Bounds on ground-state correlations in the t–J–V model on the ladder with unequal legs at n = 2/3

Spin-½ electrons move on an infinite one-dimensional lattice with sites A and B in each cell, and the operators c are projected so that no site is doubly occupied. Each cell's bonds, with the far end's cell offset in brackets, are of three types:
  α (one leg): A–A(1), with t = 1, V = 0.5, J = 0.2
  β (the other leg): B–B(1), with t = 0.3, V = 0.15, J = 0.02
  γ (rungs): A–B, with t = 1, V = 0.5, J = 0.2
Each site has three bonds.

  H = Σ_bonds [−t T_ij + V n_i n_j + J(S_i·S_j − (1/4) n_i n_j)],

with T_ij = Σ_σ (c†_iσ c_jσ + h.c.), n_i = n_i↑ + n_i↓ and S_i the spin at i. There are n = 2/3 electrons per site, or 4/3 per cell, and e is the ground-state energy per site. What can be proved about ⟨S(B0)·S(B1)⟩ and ⟨T(A0,B0)⟩ and about other local means, in any ground state averaged over the translations and point symmetries of H? Sites are named by position, so B1 is site B of cell 1.

Bounds and proved ranges are rounded outwards (lower ends down, upper ends up). Percentages and ratios come from the printed numbers.

Averaging also over spin rotations changes none of the means bounded here. The state's expectation values (moments) have the given density, and obey four more kinds of constraint. Minimizing and maximizing a mean over all symmetric moments that do so is a semidefinite program, whose dual certifies the range.

Positivity: ⟨O†O⟩ ≥ 0 for every O on one bond, and for all linear combinations of the following. Operators are taken from windows: those of radius 0 to 4, counted in bonds, around the sites B0 B1 hold 2, 6, 10, 14 and 18 sites. The largest supplies c_i. That of radius 1 supplies S_i; n_i; c†_i c_j; c_i c_j; ñ_i c_j; S_i c_j; S_i S_j; S_i c_l; ñ_i c_l. Here a pair i, j is a bond; l is two bonds from i; ñ_i = n_i − 2/3. Adjoints and all spin components are included. Positivity is also imposed for all O on the sites A0 B0 A1 B1. These involve 498 moments and give e ≥ −0.4516.

Energy: a ground state lies below every trial state. Uncorrelated sites, filled at random, have energy 209/900. A Fermi sea with one fixed spin direction on each site (a net spin of 0.33 per site) gives e ≤ −0.3467. Matrix-product states of bond dimension 16, 40 and 100 give e ≤ −0.3832, −0.3866 and −0.3875. So the moments' energy is held below −0.3875.

Stationarity: ⟨[H, O]⟩ = 0 for every number-conserving O. A search among O of low degree gave eleven independent equations with no new moments, raising the bound to −0.4510. An example follows. We write S_ij = ½ c†_i σ c_j + h.c. (σ being the Pauli matrices).
O = Σ_σ c†_iσ c_jσ − h.c., with i = B0, j = A0, gives after merging equivalent terms
  −2⟨n(A0)⟩ + 2⟨n(B0)⟩ + 1.4⟨T(A0,B1)⟩ − ⟨n(A0) T(B0,A1)⟩ − 0.9⟨n(A1) T(A0,B0)⟩ + 4⟨S(A0)·S(B0,A1)⟩ − 0.4⟨S(A1)·S(A0,B0)⟩ + 0.3⟨n(B0) T(A0,B1)⟩ + 0.29⟨n(B1) T(A0,B0)⟩ − 1.2⟨S(B0)·S(A0,B1)⟩ + 0.04⟨S(B1)·S(A0,B0)⟩ = 0.
From the best trial state's unrounded means these terms are about −1.119, 1.548, 0.229, −0.083, −0.305, −0.538, 0.033, 0.037, 0.123, 0.077 and −0.002, which cancel to three decimals. Without stationarity, the moments found at the lowest and highest ⟨S(B0)·S(B1)⟩ make it 0.64 and 0.53.

Stability: the state is a ground state of H − μN for some chemical potential μ, so ⟨O†[H − μN, O]⟩ ≥ 0. This is imposed for linear combinations of one-site operators from the window of radius 1. Since μ is unknown, they have to conserve N. For Hermitian O it is the sum rule ⟨[O, [H, O]]⟩ ≥ 0:
  O = n(B0) gives ⟨T(A0,B0)⟩ + 0.6⟨T(B0,B1)⟩ ≥ 0;
  O = Sᶻ(B0) gives 0.25⟨T(A0,B0)⟩ − (2/15)⟨S(A0)·S(B0)⟩ + 0.15⟨T(B0,B1)⟩ − (2/75)⟨S(B0)·S(B1)⟩ ≥ 0.

The table has the proved ranges as constraints are added, and then as some are weakened again.
constraints | ⟨S(B0)·S(B1)⟩ | ⟨T(A0,B0)⟩ | seconds
single bonds and energy | −0.728 to 0.242 | −0.139 to 0.667 | <0.1
positivity and energy | −0.423 to 0.199 | 0.207 to 0.653 | 2
+ stationarity | −0.384 to 0.181 | 0.222 to 0.618 | 2
+ stability | −0.384 to 0.181 | 0.222 to 0.618 | 2
all four, with the mean-field ceiling −0.3467 | −0.400 to 0.189 | 0.123 to 0.636 | 2
no energy ceiling | −0.441 to 0.206 | −0.069 to 0.667 | 2
no energy ceiling and no stability | −0.441 to 0.206 | −0.667 to 0.667 | 2
For ⟨S(B0)·S(B1)⟩, stationarity narrows the range by 9.2%. With no ceiling it is 1.1 times as wide. For ⟨T(A0,B0)⟩, stationarity narrows the range by 11%. With no ceiling it is 1.9 times as wide, and there stability cuts 45% of the range.

With all constraints, the proved ranges are these, beside uncertified values.
mean | bonds apart | proved range | best trial state | mean field
⟨n(B0)⟩ | 0 | 0.678 to 0.850 | 0.774 | 0.797
⟨n(A0)⟩ | 0 | 0.484 to 0.655 | 0.559 | 0.537
⟨T(A0,B0)⟩ | 1 | 0.222 to 0.618 | 0.528 | 0.586
⟨T(A0,A1)⟩ | 1 | 0.392 to 0.740 | 0.506 | 0.464
⟨T(B0,B1)⟩ | 1 | −0.226 to 0.535 | 0.175 | 0.087
⟨T(B0,B2)⟩ | 2 | −0.510 to 0.466 | −0.190 | 0.182
⟨T(A0,B1)⟩ | 2 | −0.222 to 0.306 | 0.164 | −0.213
⟨S(B0)·S(B1)⟩ | 1 | −0.384 to 0.181 | 0.008 | 0.158
⟨S(A0)·S(B0)⟩ | 1 | −0.304 to 0.089 | −0.206 | 0.085
⟨S(A0)·S(A1)⟩ | 1 | −0.214 to 0.072 | −0.030 | 0.059
⟨S(A0)·S(B1)⟩ | 2 | −0.220 to 0.093 | −0.082 | 0.104
⟨n(A0) n(B0)⟩ | 1 | 0.333 to 0.453 | 0.364 | 0.342
⟨n(A0) n(A1)⟩ | 1 | 0.086 to 0.377 | 0.243 | 0.234
⟨n(B0) n(B1)⟩ | 1 | 0.383 to 0.742 | 0.584 | 0.633
⟨n(A0) n(B1)⟩ | 2 | 0.369 to 0.495 | 0.424 | 0.416
⟨n(B0) n(B2)⟩ | 2 | 0.393 to 0.781 | 0.589 | 0.626

The sign of the spin correlation is left open for ⟨S(B0)·S(B1)⟩, ⟨S(A0)·S(B0)⟩, ⟨S(A0)·S(A1)⟩ and ⟨S(A0)·S(B1)⟩. The ranges prove, for instance, ⟨n(B0)⟩ > ⟨n(A0)⟩ and ⟨n(B0) n(B1)⟩ > ⟨n(A0) n(A1)⟩. They exclude the mean-field value of ⟨S(A0)·S(B1)⟩. The energy itself is known to 10% of the 0.6197 gained over the uncorrelated sites: −0.4510 ≤ e ≤ −0.3875.